Second-order bounds on the dipole moment μ_y of 2-pyrrolidone

2-Pyrrolidone, C₄H₇NO, has the SMILES O=C1CCCN1, whose order numbers its heavy atoms. The conformer taken has these (x, y, z) in Å: O1 (−0.01, 0.01, −2.60), C2 (−0.01, 0.04, −1.39), C3 (0.12, −1.15, −0.42), C4 (−0.24, −0.57, 0.96), C5 (0.09, 0.94, 0.82), N6 (−0.10, 1.16, −0.61), H on C3 (−0.51, −1.98, −0.74), H on C3 (1.16, −1.50, −0.46), H on C4 (−1.31, −0.70, 1.15), H on C4 (0.31, −1.03, 1.78), H on C5 (1.12, 1.16, 1.13), H on C5 (−0.59, 1.56, 1.42), H on N6 (−0.03, 2.08, −1.04). Ĥ is the Coulomb Hamiltonian of 34 electrons (12 more are frozen) in 18 orbitals: 7a² 8a² 9a² 10a² 11a² 12a² 13a² 14a² 15a² 16a² 17a² 18a² 19a² 20a² 21a² 22a² 23a² of Hartree–Fock (RHF) in cc-pVDZ, and the lowest of the 14 virtual combinations closest to the STO-3G space. Its rounded integrals define a finite-basis problem, not the continuum one. Energies are in Eh, with totals counted from E(RHF) = −284.901 Eh. The Fock levels are 7a −1.375 (57% on O1), 8a −1.244 (41% on N6), 9a −1.055 (28% on C4), 10a −0.970 (26% on C5), 11a −0.832 (32% on H), 12a −0.784 (36% on N6), 13a −0.685 (22% on C5), 14a −0.672 (23% on H), 15a −0.617 (30% on O1), 16a −0.585 (41% on H), 17a −0.569 (35% on O1), 18a −0.556, 19a −0.549 (35% on C4), 20a −0.502 (32% on C4), 21a −0.480 (39% on H), 22a −0.404 (64% on O1), 23a −0.385 (54% on N6) and 24a 0.290 (59% on C2). Percentages are uncertified weights of orbitals on atoms (all H together) and, below, of vectors in excitations i → a of the RHF determinant (only the largest are listed).

ψ is the lowest of 171 ¹A states (in C₁), and A is the dipole moment μ_y, Σqy over all charges q, about the centre of nuclear charge (in D). Operators are projected on these states. Enclose ⟨A⟩ in ψ with a width quadratic in the error of the trial states φ: the normalized Møller–Plesset wavefunctions through a given order. A sharp floor under the second level may be used. Bounds are rounded outwards. Widths are taken from the printed bounds; other table entries, intermediate steps and diagnostics use unrounded values.

As exceptions, shares of the width and ratios quoted in the text come from the printed numbers. The bound s on the sine of φ's angle to ψ is rounded up.

The one-electron matrix of A has the rounded eigenvalues −7.93, −6.4, −5.19, −4.91, −4.74, −2.89, −1.42, −0.58, 0.24, 0.29, 0.43, 2, 3, 3.44, 4.24, 5.15, 6.91, 8.74, and the frozen electrons add 0.07. Filling the unrounded ones from either end with 17 pairs gives A₋ = −16.7 ≤ A ≤ A₊ = 16.7. The second ¹A level (81% 22a → 24a), rounded down, is β = 0.257. A verified Cholesky factorization of Ĥ − β plus a rank-one term proves that only ψ lies below it (this step needs the whole matrix, and is not timed below). Let E and a be the means in φ, r = (Ĥ − E)φ, σ = ‖r‖ and f = (A − a)φ. By Temple and Eckart, the sine of φ's angle to ψ is at most s = σ/√(σ² + (β − E)²).

For x ⊥ φ, subtracting [Ĥ, |x⟩⟨φ| − |φ⟩⟨x|] from A leaves ⟨A⟩ unchanged since ψ is an eigenstate (the hypervirial theorem). In φ, the mean becomes a′ = a − 2⟨r, x⟩ and the spread ρ = ‖f − Kx‖, where K is Ĥ − E projected off φ. Splitting ψ along and across φ then puts ⟨A⟩ between a′ ∓ 2sρ + s²(A∓ − a′ ∓ 2σ‖x‖), and solving Kx ≈ f removes the term linear in s.

Order 3 has E = −0.0201 and σ = 0.007694, so s = 0.007694/√(0.007694² + 0.2771²) ≈ 0.0278. It has a = 0.7035, ‖f‖ = 2.706 and ⟨r, f⟩ = 0.000318. On f, K has mean 0.50152 and root mean square 0.51719, so the best multiple is x = (0.50152/0.51719²) f = 1.87 f, with ρ = 2.706×√(1 − (0.50152/0.51719)²) ≈ 0.661. With x minimizing ρ among m vectors f, Kf, …:
m | ms | ρ | ‖x‖ | a′ | 2sρ | lower | upper
0 | – | 2.71 | 0 | 0.7035 | 0.150 | 0.53 | 0.87
1 | 0.2 | 0.661 | 5.07 | 0.7023 | 0.0367 | 0.652 | 0.752
2 | 1 | 0.332 | 5.47 | 0.6999 | 0.0184 | 0.668 | 0.731
4 | 3 | 0.0695 | 5.70 | 0.6967 | 0.00386 | 0.679 | 0.713
8 | 4 | 0.00296 | 5.72 | 0.6958 | 0.000164 | 0.682 | 0.709
16 | 5 | 8.92×10⁻⁶ | 5.72 | 0.6958 | 4.95×10⁻⁷ | 0.682 | 0.709

At m = 8 the bounds are 0.6958 − 0.000164 − 0.000771×(17.40 + 0.088) and 0.6958 + 0.000164 + 0.000771×(16.00 + 0.088). The two terms in ρ are then 1.2% of the width, against 88% at m = 0. The last x is 56% 23a → 24a, 14% 21a → 24a and 12% 16a → 24a, and its largest contributions to a′ − a are −0.017 (23a → 24a), 0.0094 (21a → 24a) and 0.0063 (18a → 24a).

Diagonalization gives 0.69580, from which these errors are counted. Each row uses the first m within 15% of its best width, and the last column divides its width by 0.0270, the distance from RHF's 0.6688 to the uncertified true 0.6958 (A₋ or A₊ marks a bound no better than that):
φ | dimension | σ | s | error of a | of the last a′ | width at m = 0 | m used | lower | upper | relative width
RHF | 1 | 0.154 | 0.515 | −0.027 | −0.011 | 15 | 2 | −5 | 6 | 410
order 1 | 171 | 0.0444 | 0.160 | −0.017 | 0.00052 | 2.7 | 4 | 0.21 | 1.15 | 35
order 2 | 171 | 0.0178 | 0.0643 | 0.0043 | 3.6×10⁻⁵ | 0.85 | 4 | 0.61 | 0.78 | 6.3
order 3 | 171 | 0.00769 | 0.0278 | 0.0077 | −2.9×10⁻⁵ | 0.34 | 8 | 0.682 | 0.709 | 1.0
order 4 | 171 | 0.00339 | 0.0123 | 0.0059 | −1.5×10⁻⁵ | 0.15 | 8 | 0.6931 | 0.6983 | 0.19
order 6 | 171 | 0.000642 | 0.00232 | 0.0019 | −1.2×10⁻⁶ | 0.026 | 8 | 0.69569 | 0.69591 | 0.0081

From order 1 to order 6, s falls 69-fold, the plain width 100-fold and the corrected one 4300-fold. The RHF value, 0.668804, is first excluded by order 3, and order 6 proves that correlation in this space raises ⟨A⟩ by 0.02688 to 0.02711 D. ⟨A⟩ is positive, as order 1 is the first to prove. Of the uncertified shift, 0.0270, changes of occupation (chiefly 18a −0.010, 21a −0.008, 22a −0.002, 23a −0.012 and 24a +0.038) supply 0.0143. The other 0.0127 is off-diagonal, A_pq times the density matrix, with its largest terms from 23a–24a (2×1.32×(−0.0217) ≈ −0.057), 21a–24a (2×0.841×0.0292 ≈ 0.049) and 18a–24a (2×0.629×0.0279 ≈ 0.035).

Changing O1–C2 from 1.21 Å (moving its two sides rigidly), with new orbitals, order 6 gives:
O1–C2 | RHF | range | s | m | ρ | a′ | lower | upper
1.10 Å | 0.595 | [−16.5, 17] | 0.0014 | 16 | 3.2×10⁻⁶ | 0.618961 | 0.618930 | 0.618991
1.40 Å | 0.81 | [−17, 16.4] | 0.0039 | 8 | 0.0048 | 0.86698 | 0.86667 | 0.86725
1.60 Å | 0.956 | [−17.1, 16.2] | 0.0018 | 16 | 5.5×10⁻⁵ | 1.13557 | 1.13550 | 1.13562
1.90 Å | 1.05 | [−17.3, 16.1] | 0.0027 | 16 | 4.3×10⁻⁵ | 1.34083 | 1.34069 | 1.34094

So ⟨A⟩ rises at each step from 1.10 Å to 1.90 Å.